Squares of differential operators for a quartic dispersion

(a) On the line, with p = −i d/dx, let H = p⁴ + px²p + 6x⁴. Enclose E₀, the infimum of ⟨H⟩.
(b) As in (a), with H = p⁴ + 3px²p + 6x⁴.

Bounds are rounded outwards (lower ones down, upper ones up). Gaps and percentages come from the rounded numbers as printed.

(a) H is real, so take ψ real. Products are reduced by parts: ∫fψψ′ = −½∫f′ψ², ∫fψ′ψ″ = −½∫f′ψ′² and ∫fψψ″ = ∫(½f″ψ² − fψ′²).

The squares
  ‖ψ″ − (1/2)x²ψ + ψ‖² = ⟨p⁴ + px²p − 2p² + (1/4)x⁴ − x²⟩
  (23/4)‖x²ψ − (22/69)ψ‖² = ⟨(23/4)x⁴ − (11/3)x² + 121/207⟩
  2‖ψ′ + (3/2)xψ‖² = ⟨2p² + (9/2)x² − 3⟩
  (1/6)‖xψ‖² = ⟨(1/6)x²⟩
add up to ⟨H − 500/207⟩, so E₀ ≥ 500/207 > 2.41.

Mixing xψ′ into the squares does better:
  ‖ψ″ + (61/25)x²ψ + (12/5)xψ′ + (31/25)ψ‖² = ⟨p⁴ + (22/25)px²p − (122/25)p² + (3721/625)x⁴ − (7198/625)x² + 2151/625⟩
  (29/625)‖x²ψ + (40/29)xψ′ − (41/29)ψ‖² = ⟨(64/725)px²p + (29/625)x⁴ − (202/625)x² + 3321/18125⟩
  (23/725)‖xψ′ + (25/23)ψ‖² = ⟨(23/725)px²p + 2/667⟩
  (122/25)‖ψ′ + (95/61)xψ‖² = ⟨(122/25)p² + (722/61)x² − 38/5⟩
  (6/1525)‖xψ‖² = ⟨(6/1525)x²⟩
These add up to ⟨H − 2284/575⟩, so E₀ ≥ 2284/575 > 3.97.

The state e^(−3x²/4) has ⟨p⁴⟩ = 27/16, ⟨px²p⟩ = 3/4 and ⟨x⁴⟩ = 1/3, so E₀ ≤ 27/16 + 3/4 + 2 = 71/16 < 4.44.

The state (1 + x²/3)e^(−x²) has ⟨p⁴⟩ = 91/57, ⟨px²p⟩ = 179/228 and ⟨x⁴⟩ = 299/912, so E₀ ≤ 91/57 + 179/228 + 299/152 = 661/152 < 4.35.

So 3.97 ≤ E₀ ≤ 4.35, a gap of 10% of the height above the least value of H's Weyl symbol (3.78). Numerically (uncertified) E₀ ≈ 4.276. On the same scale the lower bounds 2.41 and 3.97 miss it by 49% and 8.1%, and the upper bounds 4.44 and 4.35 by 4.3% and 2.0%.

(b) The squares
  ‖ψ″ − (3/2)x²ψ + (4/3)ψ‖² = ⟨p⁴ + 3px²p − (8/3)p² + (9/4)x⁴ − 4x² − 11/9⟩
  (15/4)‖x²ψ − (4/15)ψ‖² = ⟨(15/4)x⁴ − 2x² + 4/15⟩
  (8/3)‖ψ′ + (3/2)xψ‖² = ⟨(8/3)p² + 6x² − 4⟩
add up to ⟨H − 223/45⟩, so E₀ ≥ 223/45 > 4.95.

The state e^(−3x²/4) has ⟨p⁴⟩ = 27/16, ⟨px²p⟩ = 3/4 and ⟨x⁴⟩ = 1/3, so E₀ ≤ 27/16 + 9/4 + 2 = 95/16 < 5.94.

So 4.95 ≤ E₀ ≤ 5.94, a gap of 23% of the height above the least value of H's Weyl symbol (4.39). Numerically (uncertified) E₀ ≈ 5.894. On the same scale the lower bound misses it by 22%, and the upper by 1.0%.